The transverse-field Ising model on a triangular cupola, at Γ = 1.5

With Pauli matrices on 9 sites, H = C − Γ Σ Xᵢ and C = Σ J ZᵢZⱼ over 15 bonds:
J = 2 on 1–2, 1–7, 3–4, 4–8, 5–9, 6–9
J = 1 on 1–6, 4–5, 7–8, 7–9, 8–9
J = −1 on 2–3, 2–7, 3–8, 5–6
Bound the lowest energy E₀.

Bounds are rounded outwards (lower ones down, upper ones up), and the values g(b) are rounded down before they are summed. Errors come from the printed bounds.

C is least, −19, in 2 configurations, such as {2,3,5,6,7,8} down, which frustrates 7–8. So −19 − 9×1.5 = −32.5 ≤ E₀ ≤ −19. Give each site half of its bonds' energy, of size at most ½Σ|J|. Xᵢ anticommutes with that, so E₀ ≥ −4×√(1.5² + 2²) − 4×√(1.5² + 2.5²) − √(1.5² + 3²) ≥ −25.017.

No off-diagonal element is positive, so E₀ ≥ min Hψ/ψ over configurations, for any ψ > 0 (Barta). Take ψ = r^(C/2) with r = 0.752. If flipping site i raises C by 2bᵢ, then Hψ/ψ = Σ g(bᵢ) with g(b) = −b/2 − 1.5×0.752ᵇ, which is at least −3.272 at b = 6, −2.861 at 5, −2.48 at 4, −2.138 at 3, −1.849 at 2, −1.628 at 1, −1.5 at 0, −1.495 at −1, −1.653 at −2, −2.028 at −3, −2.691 at −4, −3.738 at −5, −5.295 at −6. The worst configuration at each value of C:
C | configurations | down spins of the worst | Hψ/ψ
−19 | 2 | {2,3,5,6,7,8} | g(6) + 2g(5) + 4g(4) + 2g(3) ≥ −23.19
−15 | 4 | {2,4,5,6,7} | 2g(5) + 2g(4) + 2g(3) + 3g(2) ≥ −20.505
−13 | 4 | {2,3,5,6,7} | 2g(5) + 4g(4) + g(2) + g(1) + g(−3) ≥ −21.147
−11 | 22 | {2,5,6,7,8} | g(6) + g(5) + 2g(4) + g(3) + g(2) + 2g(1) + g(−4) ≥ −21.027
−9 | 16 | {1,2,3,5,6,7,8} | g(6) + g(5) + 2g(4) + g(3) + g(2) + g(0) + g(−1) + g(−5) ≥ −21.813
−7 | 26 | {1,4} | 2g(5) + 2g(4) + 2g(1) + 2g(0) + g(−6) ≥ −22.233
−5 | 52 | {2,3,6,7} | 2g(5) + g(4) + 2g(2) + g(0) + g(−1) + g(−3) + g(−4) ≥ −19.614
−3 | 48 | {2,3,5,6} | 2g(4) + 3g(2) + 2g(1) + 2g(−5) ≥ −21.239
−1 | 68 | {2,6,7} | 2g(5) + 2g(2) + g(0) + g(−1) + g(−2) + g(−4) + g(−5) ≥ −20.497
1 | 60 | {1,2,4} | g(5) + g(2) + 2g(1) + 2g(0) + g(−1) + g(−4) + g(−6) ≥ −20.447
3 | 80 | {1} | g(5) + g(4) + g(1) + 2g(0) + g(−2) + g(−3) + g(−5) + g(−6) ≥ −22.683
5 | 66 | {2,3,5} | 3g(2) + g(1) + g(−1) + g(−2) + g(−4) + 2g(−5) ≥ −20.49
7 | 28 | {1,2,3} | g(2) + g(1) + g(0) + 2g(−1) + 2g(−2) + g(−5) + g(−6) ≥ −20.306
9 | 22 | {2,3} | 2g(2) + 2g(−1) + 2g(−2) + 2g(−5) + g(−6) ≥ −22.765
11 | 8 | {1,2} | g(1) + g(0) + g(−1) + 2g(−2) + g(−3) + g(−4) + g(−5) + g(−6) ≥ −21.681
13 | 6 | {} | 2g(0) + 2g(−2) + 2g(−3) + 2g(−5) + g(−6) ≥ −23.133
So Barta's bound is E₀ ≥ −23.19.

The eigenvector certifies −21.57474 ≤ E₀ ≤ −21.57473. It has mean X ≈ 0.40, and weight ≈ 0.69 on the 2 minima of C. Optimized Barta and Rayleigh bounds, with sizes counted after symmetry, and errors from that upper end relative to the 2.57473 that it gains below −19:
  log ψ ∝ C (1 parameter): −23.182 (62%) and −20.761 (32%)
  a weight per bond (9 parameters, 0.1 s): −22.284 (28%) and −21.195 (15%)
  + ZᵢZⱼ at distance 2 (18 parameters, 0.1 s): −21.917 (13%) and −21.486 (3.4%)
  + all ZᵢZⱼ (20 parameters): −21.856 (11%) and −21.496 (3.1%)
  + any function of each bᵢ (29 parameters): −21.659 (3.3%) and −21.553 (0.84%)
Minimizing ⟨H⟩ subject only to ⟨O†O⟩ ≥ 0 needs no enumeration. It gives −22.080 (20%; 65 moments) with O spanned by 1 and single Paulis, −22.080 (20%; 155 moments) with bond ZZ too and −21.605 (1.2%; 1045 moments, 0.8 s) with all bond strings.

The two simple lower bounds at other fields, each retuned, with wC shared out among the sites and the rest bounded by C's minimum:
Γ | w | anticommutation ≥ | r | Barta ≥ | E₀ ≤
0.25 | 0.25 | −19.97 | 0.53 | −19.18 | −19.06
1 | 0.9 | −22.87 | 0.692 | −21.01 | −20.12
3 | 1 | −34.29 | 0.8493 | −32.70 | −30.39
10 | 1 | −92.47 | 0.9506 | −91.75 | −90.87